One- and two-photon Jaynes–Cummings model: fourth level of a sector

A doublet (σz = ±1, σ₊ = σ₋† = |↑⟩⟨↓|) couples to an untruncated oscillator a. In units of a's quantum,
H = a†a + σz + 0.4(a²σ₊ + a†²σ₋) + 0.6(aσ₊ + a†σ₋).
Enclose the fourth-lowest eigenvalue E among the states that H connects to |1,↓⟩ (one quantum).

Bounds are rounded outwards (lower ones down, upper ones up). Gaps come from the printed numbers.

a²σ₊ annihilates |1,↓⟩, and aσ₊ and a†²σ₋ alternately generate |1,↓⟩, |0,↑⟩, |2,↓⟩, |1,↑⟩, |3,↓⟩, …. In this chain d(n) = ⟨n|H|n⟩ and β(n) = ⟨n−1|H|n⟩², counting sites from 0.
|j+1,↓⟩: d(2j) = (j+1) − 1 = j, β(2j) = 0.16j(j+1).
|j,↑⟩: d(2j+1) = j + 1, β(2j+1) = 0.36(j+1).
Thus d = 0, 1, 1, 2, 2, 3, 3, 4, … and β = 0, 0.36, 0.32, 0.72, 0.96, 1.08, 1.92, 1.44, ….

For any weight q > 0, a link can lower the energy by at most qψ(n)² + (β/q)ψ(n−1)², by a completed square. So H ≥ diag R, with R(n) = d(n) − q(n) − β(n+1)/q(n+1) and q(0) = 0. For the tail, q(2j) = 0.4(j+1) and q(2j+1) = 0.32(j+1) give, for n ≥ 1,
R(2j) = j − 0.4(j+1) − 1.125 = 0.6j − 1.525,
R(2j+1) = j + 1 − 0.32(j+1) − 0.4(j+1) = 0.28j + 0.28.
Beyond site 14, R(n) ≥ R(15) = 2.24 ≥ x = 1.248, so there the pivots of H − x, eliminated inwards by p(n) = d(n) − x − β(n+1)/p(n+1), are at least q(n). From q(15) = 2.56, rounding down:
p(14): 5.752 − 2.88/2.56 → 4.627
p(13): 5.752 − 8.96/4.627 → 3.815
p(12): 4.752 − 2.52/3.815 → 4.091
p(11): 4.752 − 6.72/4.091 → 3.109
p(10): 3.752 − 2.16/3.109 → 3.057
p(9): 3.752 − 4.8/3.057 → 2.181
p(8): 2.752 − 1.8/2.181 → 1.926
p(7): 2.752 − 3.2/1.926 → 1.09
p(6): 1.752 − 1.44/1.09 → 0.43
p(5): 1.752 − 1.92/0.43 → −2.714
p(4): 0.752 + 1.08/2.714 → 1.149
p(3): 0.752 − 0.96/1.149 → −0.084
p(2): −0.248 + 0.72/0.084 → 8.323
p(1): −0.248 − 0.32/8.323 → −0.287
p(0): −1.248 + 0.36/0.287 → 0.006
With three negative pivots, Sylvester's law of inertia allows at most three levels below x, so E ≥ 1.248.

Cutting the chain after site 14 can only raise each level (Ritz). At x = 1.25, rounding up:
p(14): 5.75 → 5.75
p(13): 5.75 − 8.96/5.75 → 4.192
p(12): 4.75 − 2.52/4.192 → 4.149
p(11): 4.75 − 6.72/4.149 → 3.131
p(10): 3.75 − 2.16/3.131 → 3.061
p(9): 3.75 − 4.8/3.061 → 2.182
p(8): 2.75 − 1.8/2.182 → 1.926
p(7): 2.75 − 3.2/1.926 → 1.089
p(6): 1.75 − 1.44/1.089 → 0.428
p(5): 1.75 − 1.92/0.428 → −2.735
p(4): 0.75 + 1.08/2.735 → 1.145
p(3): 0.75 − 0.96/1.145 → −0.088
p(2): −0.25 + 0.72/0.088 → 7.932
p(1): −0.25 − 0.32/7.932 → −0.29
p(0): −1.25 + 0.36/0.29 → −0.008
Four are negative, so E < 1.25.

Likewise, with more digits and enough sites to converge, for levels 1 to 5:
level | uncoupled | lower | upper
1 | 0 | −0.3526 | −0.3525
2 | 1 | 0.1922 | 0.1923
3 | 1 | 0.7473 | 0.7474
4 | 2 | 1.2490 | 1.2491
5 | 2 | 1.5895 | 1.5896
Levels 4 and 5 stay at least 0.340 apart.

Levels 3 to 5 have the mean spacing D ≈ 0.421. Each row is a separate certificate, whose pivots keep more digits than the worked ones.
last site kept | lower (pivots) | upper (chain cut there) | gap/D | time
3 | −0.33 (tail) | 2.55 | 6.8 | 4 ms
5 | 0.27 (tail) | 1.61 | 3.2 | 5 ms
8 | 1.19 | 1.33 | 0.33 | 4 ms
11 | 1.242 | 1.255 | 0.031 | 3 ms
15 | 1.249011 | 1.249059 | 1.1e-4 | 6 ms
19 | 1.249039783 | 1.249039825 | 1.0e-7 | 5 ms
(tail): set by the least R further out.

The uncertified eigenvector's largest weights are 24% on |0,↑⟩, 15% on |3,↑⟩ and 13% on |5,↓⟩, with ⟨a†a⟩ ≈ 2.46 and ⟨σz⟩ ≈ 0.150.